Casimir bounds for spins 5/2 on a strip of 9 edge-sharing triangles

All 11 sites have spin s = 5/2. H = Σ J Sᵢ·Sⱼ over 19 bonds:
J = 2 on 1–2, 2–3, 3–4, 4–5, 5–6, 6–7, 7–8, 8–9, 9–10, 10–11
J = 1 on 1–3, 2–4, 3–5, 4–6, 5–7, 6–8, 7–9, 8–10, 9–11
Bound E₀, the lowest of its 3.6×10⁸ energies, by splitting H into solvable pieces.

Bounds are rounded outwards (lower ones down, upper ones up). Gaps, the slack and its shares come from the printed numbers.

If H is a sum of pieces, E₀ is at least the sum of their lowest eigenvalues. S(A) sums the spins on the sites A, so S(A)² = Σ s(s+1) + 2Σ Sᵢ·Sⱼ. Two such spins of sizes a and b, coupled to c (written a ⊗ b → c), have S(A)·S(B) = [c(c+1) − a(a+1) − b(b+1)]/2. Images are under (1 11)(2 10)(3 9)(4 8)(5 7).

Minimizing each bond, E₀ ≥ −10×2×(5/2)×(5/2 + 1) − 9×(5/2)×(5/2 + 1) = −253.75. That would need S₃·S(1,2,4,5) = −4×8.75 = −35, below its minimum −27.5.

A star is a site with some of its neighbours. A linear program shares the couplings among stars:
  0.5 S₃·S(1,2,4,5) ≥ −0.5×(5/2)×(10 + 1) = −13.75; likewise S₉·S(7,8,10,11)
  S₄·S(2,3,5,6) ≥ −(5/2)×(10 + 1) = −27.5; likewise S₈·S(6,7,9,10)
  0.5 S₅·S(3,4,6,7) ≥ −0.5×(5/2)×(10 + 1) = −13.75; likewise S₇·S(5,6,8,9)
  0.5 S₁·S(2,3) ≥ −0.5×(5/2)×(5 + 1) = −7.5; likewise S₁₁·S(9,10)
  1.5 S₂·S(1,3) ≥ −1.5×(5/2)×(5 + 1) = −22.5; likewise S₁₀·S(9,11)
  0.5 S₄·S(3,5) ≥ −0.5×(5/2)×(5 + 1) = −7.5; likewise S₈·S(7,9)
  1.5 S₆·S(5,7) ≥ −1.5×(5/2)×(5 + 1) = −22.5
Pairs in several pieces get their full J: 1.5 + 0.5 = 2 on 1–2, 2–3, 5–6; 2×0.5 = 1 on 1–3, 3–5, 5–7; 1 + 2×0.5 = 2 on 3–4, 4–5 (and pairs equivalent by symmetry). So E₀ ≥ −2×13.75 − 2×27.5 − 2×13.75 − 2×7.5 − 2×22.5 − 2×7.5 − 22.5 = −207.5. No weights do better: ⟨Sᵢ·Sⱼ⟩ = −8.125 on 1–2, 10–11; −6.875 on 1–3, 2–3, 9–10, 9–11; −6.25 on 2–4, 3–5, 4–6, 5–7, 6–8, 7–9, 8–10; −7.5 on 3–4, 4–5, 5–6, 6–7, 7–8, 8–9 obeys all such inequalities at this energy. But it makes S(1,2,3)² = 26.25 + 2×(−8.125 − 2×6.875) = −17.5, below its minimum 0.75.

Adding triangles:
  0.5 S(1,2,3)² ≥ 0.5×(1/2)×(3/2) = 0.375; likewise S(9,10,11)²
  0.5 S(2,3,4)² ≥ 0.5×(1/2)×(3/2) = 0.375; likewise S(8,9,10)²
  0.5 S(3,4,5)² ≥ 0.5×(1/2)×(3/2) = 0.375; likewise S(7,8,9)²
  0.5 S(4,5,6)² ≥ 0.5×(1/2)×(3/2) = 0.375; likewise S(6,7,8)²
  0.5 S(5,6,7)² ≥ 0.5×(1/2)×(3/2) = 0.375
  S₁·S₂ ≥ −(5/2)×(5/2 + 1) = −8.75; likewise S₁₀·S₁₁
Pairs in several pieces get their full J: 2×1 = 2 on 1–2, 2–3, 3–4, 4–5, 5–6 (and pairs equivalent by symmetry). Subtract the squares' s(s+1) terms, 13.5×8.75 = 118.125. So E₀ ≥ 2×0.375 + 2×0.375 + 2×0.375 + 2×0.375 + 0.375 − 2×8.75 − 118.125 = −132.25. Bicliques such as S(1,4)·S(2,3) gain nothing.

S(A)², S(B)² and S(A)·S(B) commute, so mixed pieces are solvable too, bonded or not:
  0.15 S(1,4)·S(2,3) + 0.15 S(2,3)² is least at 5 ⊗ 3 → 2: 0.15×(−18) + 0.15×12 = −0.9 [2 images]
  0.35 S₂·S(1,3,4) + 0.08 S(1,3,4)² is least at 5/2 ⊗ 9/2 → 2: 0.35×(−13.75) + 0.08×24.75 = −2.8325 [2 images]
  0.5 S(2,5)·S(3,4) + 0.5 S(3,4)² is least at 5 ⊗ 3 → 2: 0.5×(−18) + 0.5×12 = −3 [2 images]
  0.5 S(3,6)·S(4,5) + 0.5 S(4,5)² is least at 5 ⊗ 3 → 2: 0.5×(−18) + 0.5×12 = −3 [2 images]
  0.5 S(4,7)·S(5,6) + 0.5 S(5,6)² is least at 5 ⊗ 3 → 2: 0.5×(−18) + 0.5×12 = −3 [2 images]
  −0.16 S₁·S(3,4) + 0.095 S(3,4)² is least at 5/2 ⊗ 2 → 9/2: −0.16×5 + 0.095×6 = −0.23 [2 images]
  0.85 S₃·S(1,2) + 0.75 S(1,2)² is least at 5/2 ⊗ 1 → 3/2: 0.85×(−3.5) + 0.75×2 = −1.475 [2 images]
Pairs in several pieces get their full J: 1.5 + 0.35 + 0.15 = 2 on 1–2; 0.85 + 0.16 + 0.15 − 0.16 = 1 on 1–3; 0.16 − 0.16 = 0 on 1–4; 0.85 + 0.5 + 0.35 + 0.3 = 2 on 2–3; 0.5 + 0.35 + 0.15 = 1 on 2–4; 1 + 0.5 + 0.19 + 0.16 + 0.15 = 2 on 3–4; 2×0.5 = 1 on 3–5, 4–6, 5–7; 1 + 2×0.5 = 2 on 4–5, 5–6 (and pairs equivalent by symmetry). Subtract the squares' s(s+1) terms, 10.46×8.75 = 91.525. So E₀ ≥ −2×0.9 − 2×2.8325 − 2×3 − 2×3 − 2×3 − 2×0.23 − 2×1.475 − 91.525 = −120.4.

Any state's mean energy bounds E₀ from above. A collinear state with 2, 4, 7, 10 down frustrates 1–3, 2–4, 3–5, 5–6, 6–8, 8–9, 9–11 and gives −8×12.5 − 4×6.25 + 5×6.25 + 2×12.5 = −68.75. In a coupled state Sᵢ acts as gᵢS(A) (projection theorem), with g = 1 at first. Joining A to B adds the energy K times the product S(A)·S(B), where K = Σ J gᵢgⱼ over the bonds between them:
  Align S(5,8) to 5: g = 1/2.
  Align S(6,9) to 5: g = 1/2.
  S₁ with S₂, 5/2 ⊗ 5/2 → 1: product (2 − 8.75 − 8.75)/2 = −7.75, K = 2, energy −15.5; g scales by 1/2 and 1/2.
  S(1,2) with S₃, 1 ⊗ 5/2 → 3/2: product (3.75 − 2 − 8.75)/2 = −3.5, K = 1×(1/2) + 2×(1/2) = 1.5, energy −5.25; g scales by (2 − 3.5)/3.75 = −2/5 and 7/5.
  S(1,2,3) with S₄, 3/2 ⊗ 5/2 → 1: product (2 − 3.75 − 8.75)/2 = −5.25, K = 1×(−1/5) + 2×(7/5) = 2.6, energy −13.65; g scales by (3.75 − 5.25)/2 = −3/4 and 7/4.
  S(5,8) with S(6,9), 5 ⊗ 5 → 5: product (30 − 30 − 30)/2 = −15, K = 2×2×(1/2)×(1/2) + 1×(1/2)×(1/2) = 1.25, energy −18.75; g scales by 1/2 and 1/2.
  S(5,6,8,9) with S₇, 5 ⊗ 5/2 → 5/2: product (8.75 − 30 − 8.75)/2 = −15, K = 2×1×(1/4) + 2×2×(1/4) = 1.5, energy −22.5; g scales by (30 − 15)/8.75 = 12/7 and −5/7.
  S(1,2,3,4) with S(5…9), 1 ⊗ 5/2 → 3/2: product (3.75 − 2 − 8.75)/2 = −3.5, K = 1×(−21/20)×(3/7) + 2×(3/7)×(7/4) + 1×(3/7)×(7/4) = 1.8, energy −6.3; g scales by (2 − 3.5)/3.75 = −2/5 and 7/5.
  S(1…9) with S₁₁, 3/2 ⊗ 5/2 → 4: product (20 − 3.75 − 8.75)/2 = 3.75, K = 1×(3/5) = 0.6, energy 2.25; g scales by (3.75 + 3.75)/20 = 3/8 and 5/8.
  S(1…9,11) with S₁₀, 4 ⊗ 5/2 → 3/2: product (3.75 − 20 − 8.75)/2 = −12.5, K = 1×(9/40) + 2×(9/40) + 2×(5/8) = 1.925, energy −24.0625.
So E₀ ≤ −15.5 − 5.25 − 13.65 − 18.75 − 22.5 − 6.3 + 2.25 − 24.0625 = −103.7625, with S = 3/2.

method | certified E₀ | relative gap to −113.01
19 bonds | ≥ −253.75 | 125%
+ 87 stars | ≥ −207.50 | 84%
+ 9 triangles | ≥ −132.25 | 17%
+ 8 bicliques | ≥ −132.25 | 17%
14 pieces as above | ≥ −120.40 | 6.5%
best mixed pieces found on pairs, ≤ 6 connected sites, stars or bicliques (0.6 s) | ≥ −120.35 | 6.5%
SDP, ⟨O†O⟩ ≥ 0 for O linear in the spins (30 moments, <0.1 s) | ≥ −131.06 | 16%
SDP, O quadratic (820 moments, 0.7 s) | ≥ −114.75 | 1.5%
collinear | ≤ −68.75 | 39%
coupled | ≤ −103.76 | 8.2%
matrix-product state (80 multiplets kept, S = 1/2, 2 s) | ≤ −113.01 | 0

Uncertified ⟨Sᵢ·Sⱼ⟩, averaged over images, in the matrix-product state (coupled state in brackets): −7.21 (−7.78) on 1–2, −0.34 (0.25) on 1–3, −3.29 (−2.28) on 2–3, −2.65 (−0.88) on 2–4, −4.87 (−5.55) on 3–4, −2.15 (−1.09) on 3–5, −4.17 (−3.19) on 4–5, −2.43 (−3.19) on 4–6, −4.37 (−3.75) on 5–6, −2.26 (−3.75) on 5–7. The last split's slack, −113.01 + 120.4 = 7.39, divides among its pieces by how far their means in that state (from unrounded correlations) exceed their minima:
piece | mean | minimum | share with images
0.5 S(4,7)·S(5,6) + 0.5 S(5,6)² | −2.23 | −3 | 21%
0.5 S(2,5)·S(3,4) + 0.5 S(3,4)² | −2.25 | −3 | 20%
0.85 S₃·S(1,2) + 0.75 S(1,2)² | −0.77 | −1.475 | 19%
0.5 S(3,6)·S(4,5) + 0.5 S(4,5)² | −2.33 | −3 | 18%
−0.16 S₁·S(3,4) + 0.095 S(3,4)² | 0.06 | −0.23 | 8%
0.15 S(1,4)·S(2,3) + 0.15 S(2,3)² | −0.62 | −0.9 | 8%
0.35 S₂·S(1,3,4) + 0.08 S(1,3,4)² | −2.61 | −2.8325 | 6%